Proving the ground-state spin of an octahedral d⁶ complex as the hopping varies

The cluster has seven orbitals and 10 electrons, with model parameters in eV:
- ion A: orbitals xz, yz, xy, z² and x²−y² at ε = −11.2, with z² and x²−y² raised by 2; U = 4, J = 0.8
- ligand L: orbitals z² and x²−y² at ε = 0; no interaction
Each atom has Σ εᵢnᵢ + U Σ nᵢ↑nᵢ↓, plus Kanamori's (U − 5J/2)nᵢnⱼ − 2J Sᵢ·Sⱼ + J(c†ᵢ↑c†ᵢ↓cⱼ↓cⱼ↑ + h.c.) for each pair of its orbitals. The hopping −t Σσ (c†ᵢσ cⱼσ + h.c.) has t = 1.36 for A(z²)–L(z²) and A(x²−y²)–L(x²−y²). Ligand orbitals are named after the d orbitals whose symmetry they share.

Let H(λ) be this Hamiltonian with every hopping multiplied by λ. E(S) is the finite model's lowest energy with 10 electrons and total spin S. Which spin is lowest at each point of 1 ≤ λ ≤ 2?

Lower bounds are rounded down (after a tiny safety margin that can shift even round values), intervals where the spin is proved are rounded inwards, and those that contain a crossing outwards. Percentages come from the printed intervals.

Values on a grid prove nothing in between, but each E is a minimum of functions linear in λ, and so is concave. It therefore lies above the chord through any two lower bounds, between their points, and below the straight line ⟨H(λ)⟩ of any one trial state, whose slope is that state's hopping energy per unit λ. The lower bounds below come from verified Cholesky factorizations (the numbers of multiplets are 196 for S = 0 and 35 for S = 2; 0.2 s in all), and the lines from the lowest state at each point, rounded upwards.

λ | E(0) ≥ | line above E(0) | E(2) ≥ | line above E(2) | other spins ≥
1 | −33.6431 | −30.5007 − 3.1423λ | −34.1850 | −33.0716 − 1.1132λ | −33.1878
1.25 | −34.4756 | −30.0996 − 3.5007λ | −34.4904 | −32.8336 − 1.3253λ | −33.7924
1.257 | −34.5001 | −30.0886 − 3.5094λ | −34.4997 | −32.8267 − 1.3308λ | −33.8102
2 | −37.3814 | −29.0338 − 4.1737λ | −35.6750 | −32.0836 − 1.7956λ | −35.9241

The lines above E(0) from λ = 1.257 and 2 meet at λ ≈ 1.58784, at a height of −35.6610. The nearest rival chord, under E(2), is at −35.0230 there and clears both ends too, so S = 0 on that whole interval. Between λ = 1 and 1.25, the chord under E(0) minus the line −33.0716 − 1.1132λ above E(2) goes from 0.5417 to −0.0125, which gives S = 2 from 1 up to 1.244. The points were chosen one at a time, each near the middle of a long stretch that was still open. Using every interval's chords and the lines from its two ends, they decide this much:

point added | proved | share of the range left open
1 and 2 | S = 2 on (1, 1.2); S = 0 on (1.33, 2) | 13%
1.25 | S = 2 on (1, 1.2557); S = 0 on (1.2578, 2) | 0.21%
1.257 | S = 2 on (1, 1.25673); S = 0 on (1.25688, 2) | 0.015%

The quintet and the singlet cross somewhere in 1.25673 ≤ λ ≤ 1.25688. At λ = 1.257 their lines' slopes are −1.3308 and −3.5094, so raising λ favours the singlet.